A correlation in the lattice gas on the rutile net with two types of bond

The infinite rutile net has sites A to F in each cell (x,y,z). With a bare letter meaning cell 0, the bonds of type 1 are the translates of A–D, A–D(0,0,−1), A–E, A–E(0,0,−1), B–F, B–F(0,0,−1), C–F and C–F(0,0,−1); those of type 2 are the translates of A–B(1,0,0), A–C(0,−1,0), D–F(1,−1,0) and E–F. Each site holds n = 0 or 1 particles. The Boltzmann weight has a factor (3/2)^(nᵢnⱼ) for each bond of type 1, (1/6)^(nᵢnⱼ) for each bond of type 2 and (1/3)^nᵢ for each site. Bound ⟨nᵢnⱼ⟩ on sites A and E(0,0,−1), averaged over the lattice's symmetries, in any periodic Gibbs state.

Bounds are rounded outwards (lower ones down, upper ones up), and the gaps between them come from the printed numbers.

Averaging over lattice symmetries keeps a state Gibbs. In a Gibbs state any finite set of free sites has Boltzmann probabilities given its boundary (the Dobrushin–Lanford–Ruelle equations), but the boundary's distribution is unknown. So any quantity's average lies between its least and greatest conditional mean, and terms that average to zero by symmetry may be added to it first. The tables give these conditional means, with one boundary state for each distinct row of means, and in each ⟨X⟩ is the wanted average.

Let site 0 = B be free, with the boundary 1 = F, 2 = F(0,0,−1), 3 = A(−1,0,0). Take X = (n₀n₁ + n₀n₂)/2, Y = (n₁ + n₂)/2 and V = n₃. By symmetry ⟨Y⟩ = ⟨V⟩.
boundary | odds 0:1 | X | Y | V | X − (1/3)(Y − V) | X − (3/14)(Y − V)
000 | 3:1 | 0 | 0 | 0 | 0 | 0
001 | 18:1 | 0 | 0 | 1 | 0.333 | 3/14
010 | 2:1 | 1/6 | 1/2 | 0 | 0 | 0.060
011 | 12:1 | 1/26 | 1/2 | 1 | 0.205 | 0.146
110 | 4:3 | 3/7 | 1 | 0 | 0.095 | 3/14
111 | 8:1 | 1/9 | 1 | 1 | 0.111 | 0.111
X − (1/3)(Y − V) is least at 000 and 010, so ⟨X⟩ ≥ 0. X − (3/14)(Y − V) is greatest at 001 and 110, so ⟨X⟩ ≤ 3/14.

Let sites 0 = A and 1 = B(1,0,0) be free, with the boundary 2 = D, 3 = D(0,0,−1), 4 = E, 5 = E(0,0,−1), 6 = C(0,−1,0), 7 = F(1,0,0), 8 = F(1,0,−1). Take X = (n₀n₂ + n₀n₃ + n₀n₄ + n₀n₅)/4, Y = n₁, V = (n₂ + n₃ + n₄ + n₅)/4 and W = n₆. By symmetry ⟨Y⟩ = ⟨V⟩ and ⟨Y⟩ = ⟨W⟩.
boundary | odds 00:01:10:11 | X | Y | V | W | X + (3/11)(Y − V) − (2/19)(Y − W) | X + (7/15)(Y − V) + (1/42)(Y − W)
0000000 | 54:18:18:1 | 0 | 19/91 | 0 | 0 | 5/143 | 0.102
0000001 | 36:18:12:1 | 0 | 19/67 | 0 | 0 | 0.047 | 0.139
0000011 | 24:18:8:1 | 0 | 19/51 | 0 | 0 | 0.062 | 0.1827
0000100 | 324:108:18:1 | 0 | 109/451 | 0 | 1 | 0.146 | 0.095
0000101 | 216:108:12:1 | 0 | 109/337 | 0 | 1 | 0.159 | 0.135
0000111 | 144:108:8:1 | 0 | 109/261 | 0 | 1 | 0.175 | 0.181
0001000 | 36:12:18:1 | 19/268 | 13/67 | 1/4 | 0 | 0.035 | 0.049
0001001 | 24:12:12:1 | 13/196 | 13/49 | 1/4 | 0 | 0.043 | 0.080
0001011 | 16:12:8:1 | 9/148 | 13/37 | 1/4 | 0 | 0.051 | 0.116
0001100 | 216:72:18:1 | 19/1228 | 73/307 | 1/4 | 1 | 0.092 | −0.008
0001101 | 144:72:12:1 | 13/916 | 73/229 | 1/4 | 1 | 0.105 | 0.030
0001111 | 96:72:8:1 | 3/236 | 73/177 | 1/4 | 1 | 0.119 | 0.075
0011000 | 24:8:18:1 | 19/102 | 3/17 | 1/2 | 0 | 0.079 | 0.039
0011001 | 16:8:12:1 | 13/74 | 9/37 | 1/2 | 0 | 0.080 | 0.062
0011011 | 32:24:24:3 | 27/166 | 27/83 | 1/2 | 0 | 0.081 | 0.089
0011100 | 144:48:18:1 | 19/422 | 49/211 | 1/2 | 1 | 0.053 | −0.098
0011101 | 96:48:12:1 | 13/314 | 49/157 | 1/2 | 1 | 0.063 | −0.063
0011111 | 64:48:8:1 | 9/242 | 49/121 | 1/2 | 1 | 0.074 | −0.021
0111000 | 48:16:54:3 | 171/484 | 19/121 | 3/4 | 0 | 0.175 | 0.080
0111001 | 32:16:36:3 | 39/116 | 19/87 | 3/4 | 0 | 0.168 | 0.093
0111011 | 64:48:72:9 | 243/772 | 57/193 | 3/4 | 0 | 0.160 | 0.110
0111100 | 96:32:18:1 | 19/196 | 11/49 | 3/4 | 1 | 0.035 | −0.167
0111101 | 64:32:12:1 | 39/436 | 33/109 | 3/4 | 1 | 0.041 | −0.136
0111111 | 128:96:24:3 | 81/1004 | 99/251 | 3/4 | 1 | 0.047 | −0.100
1111000 | 96:32:162:9 | 171/299 | 41/299 | 1 | 0 | 0.322 | 0.172
1111001 | 64:32:108:9 | 39/71 | 41/213 | 1 | 0 | 0.309 | 0.177
1111011 | 128:96:216:27 | 243/467 | 123/467 | 1 | 0 | 0.292 | 0.1829
1111100 | 192:64:54:3 | 57/313 | 67/313 | 1 | 1 | 0.050 | −0.203
1111101 | 128:64:36:3 | 13/77 | 67/231 | 1 | 1 | 0.050 | −0.179
1111111 | 256:192:72:9 | 81/529 | 201/529 | 1 | 1 | 0.049 | −0.151
X + (3/11)(Y − V) − (2/19)(Y − W) is least at 0000000, so ⟨X⟩ ≥ 5/143. X + (7/15)(Y − V) + (1/42)(Y − W) is greatest at 1111011, so ⟨X⟩ ≤ 0.1829.

Using every such identity gives a linear program for the boundary states' probabilities. Each row below adds one set of free sites, which replaces any that it contains. Gaps are relative to |⟨nᵢnⱼ⟩|, which is 0.0687 at the last row's midpoint.
region added | unknowns | ⟨nᵢnⱼ⟩ ≥ | ⟨nᵢnⱼ⟩ ≤ | gap | time
each single site | 27 | 0.021 | 0.109 | 128% | 0.01 s
D(0,0,−1), A | 96 | 0.054 | 0.086 | 47% | 0.02 s
A, B(1,0,0) | 144 | 0.059 | 0.076 | 25% | 0.04 s
D(0,0,−1), E(0,0,−1), A | 108 | 0.060 | 0.076 | 23% | 0.03 s
D(0,0,−1), A, D | 216 | 0.061 | 0.073 | 17% | 0.07 s
D(0,0,−1), E(0,0,−1), A, D | 240 | 0.062 | 0.073 | 16% | 0.1 s
D(0,0,−1), E(0,0,−1), A, D, E | 120 | 0.0624 | 0.0725 | 15% | 0.04 s
D(0,0,−1), E(0,0,−1), A, D, E, B(1,0,0) | 176 | 0.0658 | 0.0712 | 7.9% | 0.1 s
D(0,0,−1), E(0,0,−1), C(0,−1,0), A, D, E, B(1,0,0) | 216 | 0.0663 | 0.0711 | 7.0% | 0.3 s

In row 7, the range is [0.0007, 0.1637] from one region and its own symmetries alone, [0.0537, 0.0920] with identities between single sites and [0.0615, 0.0739] with those between pairs. With the weight (3/2)^(nᵢnⱼ) changed to w^(nᵢnⱼ), row 7 gives [0.0442, 0.0461] at w = 8/7, [0.0496, 0.0532] at w = 5/4, [0.0887, 0.1251] at w = 2 and [0.1469, 0.2695] at w = 3.